Sturmian bounds for H₁₃¹²⁺ as a 13-gon

Nuclei 1–13, each of charge 1, are fixed in order around a regular 13-gon of side 0.8 about the origin of the xy plane, with 1 on the x axis. An electron in ℝ³, at distances r₁, …, r₁₃ from them, has H = −½Δ − 1/r₁ − … − 1/r₁₃ in atomic units. We enclose its ground energy E.

Bounds are rounded outwards (lower ones down, upper ones up). Gaps come from the printed bounds.

The point group D₁₃h makes all 13 sites equivalent. The table gives the distances Rᵢⱼ, the potential of the other charges Zⱼ, and ⟨H⟩ (rounded up) in each nucleus's own 1s orbital. Distances, overlaps and matrices are shown rounded, but used unrounded.
site | to 1–13 | Σ Zⱼ/Rᵢⱼ | 1s energy
1 | 0.8 (×2), 1.55 (×2), 2.22 (×2), 2.75 (×2), 3.13 (×2), 3.32 (×2) | 6.66 | −6.04
Site 1 gives E ≤ −6.04, and merging all 13 units of charge gives E ≥ −84.5.

In the inner product of −½Δ + k²/2, k/rᵢ = Σₙ Pᵢₙ/n, where Pᵢₙ projects on the n² Sturmians of shell n about site i (hydrogen orbitals, all with exponent k). So H ≥ −k²/2 exactly when K = Σ ZᵢPᵢₙ/n is at most k (Birman–Schwinger). Past shell N, replacing 1/n by 1/(N+1) raises K and gives a lower bound on E, while replacing it by 0 gives an upper bound. As Σₙ Pᵢₙ = 1, either leaves a finite matrix.

For N = 1, K ≤ 6.5 + ½Σ ZᵢPᵢ₁, and that sum's nonzero eigenvalues are those of Mᵢⱼ = S(Rᵢⱼ)Zⱼ, with the overlap S(R) = (1+kR)e^(−kR). For a positive v, the top one lies between the least and greatest (Mv)ᵢ/vᵢ (Collatz–Wielandt). At k = 7.1, S(0.8) = 0.023 and the rest are under 0.0005. Each row sums to 1 + 2×0.023 + …, which unrounded is at most 1.047. So K ≤ 6.5 + 1.047/2 ≤ 7.1, and E ≥ −25.205.
For the upper bound, K ≥ Σ ZᵢPᵢ₁. At k = 2.25, S(0.8) = 0.463, S(1.55) = 0.136, S(2.22) = 0.041, S(2.75) = 0.015, S(3.13) = 0.0071 and S(3.32) = 0.0048. Each row sums to 1 + 2×0.463 + 2×0.136 + 2×0.041 + 2×0.015 + 2×0.0071 + 2×0.0048, which unrounded is at least 2.333. So K reaches 2.333 ≥ 2.25, and E ≤ −2.53125.

For N = 2, K ≤ 13/3 + Σ Zᵢ(2Pᵢ₁/3 + Pᵢ₂/6). The ground state is positive, hence symmetric, which leaves 3 functions: the 1s, the 2s and the 2p that points away from the centroid, each summed over equivalent sites and divided by the root of their number. With w = kR, overlaps along a bond are e^(−w) times −2w²/3 (1s, 2s), 1+w−2w²/3+w³/3 (2s, 2s), 2w(1+w)/3 (1s, facing 2p), w(1+w−w²)/3 (2s, facing 2p), 1+w−w³/3 (parallel 2pσ) and 1+w+w²/3 (2pπ). At k = 5.2, let G be the Gram matrix, and d be 5.2 − 13/3 divided by 2Zᵢ/3 or Zᵢ/6. Then G ≤ diag(d) proves K ≤ k.
G | 1s | 2s | 2p | d
1s | 1.167 | −0.389 | −0.122 | 1.3
2s | −0.389 | 1.648 | 0.177 | 5.2
2p | −0.122 | 0.177 | 1.399 | 5.2
diag(d) − G has the positive pivots 0.133, 2.41 and 3.57, so E ≥ −13.52.

More shells, with k tuned, give these bounds in interval arithmetic. Only functions invariant under D₁₃h are needed, as the ground state is positive.
N | functions | tail 13/(N+1) | lower | upper | gap/(−E) | time
1 | 1 | 13/2 | −24.7 | −2.6 | 296% | 60 ms
2 | 3 | 13/3 | −13.3 | −3.8 | 127% | 50 ms
3 | 7 | 13/4 | −9.74 | −4.87 | 65% | 60 ms
4 | 13 | 13/5 | −8.37 | −5.86 | 34% | 40 ms
6 | 34 | 13/7 | −7.60 | −7.04 | 7.5% | 50 ms
8 | 70 | 13/9 | −7.51 | −7.38 | 1.7% | 60 ms
12 | 203 | 1 | −7.479 | −7.460 | 0.25% | 0.2 s
16 | 444 | 13/17 | −7.4757 | −7.4692 | 0.087% | 0.8 s
20 | 825 | 13/21 | −7.4746 | −7.4713 | 0.044% | 2.7 s
From N = 12 to 20 the gap falls like N^−3.4. The upper bound passes site 1's −6.04 by N = 6. An uncertified Ritz calculation in 595 Gaussians gives −7.4732.

A cut only misprices the weight beyond it. Here, uncertified, are the N = 20 trial state's weights ⟨Pᵢₙ⟩ in percent, the Gaussians' ⟨1/rᵢ⟩ = −∂E/∂Zᵢ, and the same derivative of the N = 2 lower bound.
site | n=1 | 2 | 3 | 4 | 5 | 6 | 7 | n>7 | ⟨1/rᵢ⟩ | at N=2
1 | 6.5 | 12.2 | 15.0 | 15.9 | 16.2 | 14.7 | 10.3 | 9.2 | 0.656 | 1.84
So ⟨−½Δ⟩ ≈ −7.473 + 13×0.656 ≈ 1.1.

Multiplying every length by t, at N = 20, with the nuclear repulsion U ≥ 43.28/t:
t | E | gap/(−E) | E + U at least
0.25 | [−22.9511, −22.9497] | 0.0061% | 150
0.5 | [−13.3851, −13.3833] | 0.013% | 73.1
0.75 | [−9.5521, −9.5497] | 0.025% | 48.1
1 | [−7.4746, −7.4713] | 0.044% | 35.8
1.25 | [−6.1685, −6.1640] | 0.073% | 28.4
1.5 | [−5.2704, −5.2645] | 0.11% | 23.5
2 | [−4.1138, −4.1042] | 0.23% | 17.5
E rises with t (Lieb–Simon), so each row's lower bound holds out to the next, starting from −84.5 at t = 0. That keeps E + U above hydrogen's −0.5 for all t ≤ 2.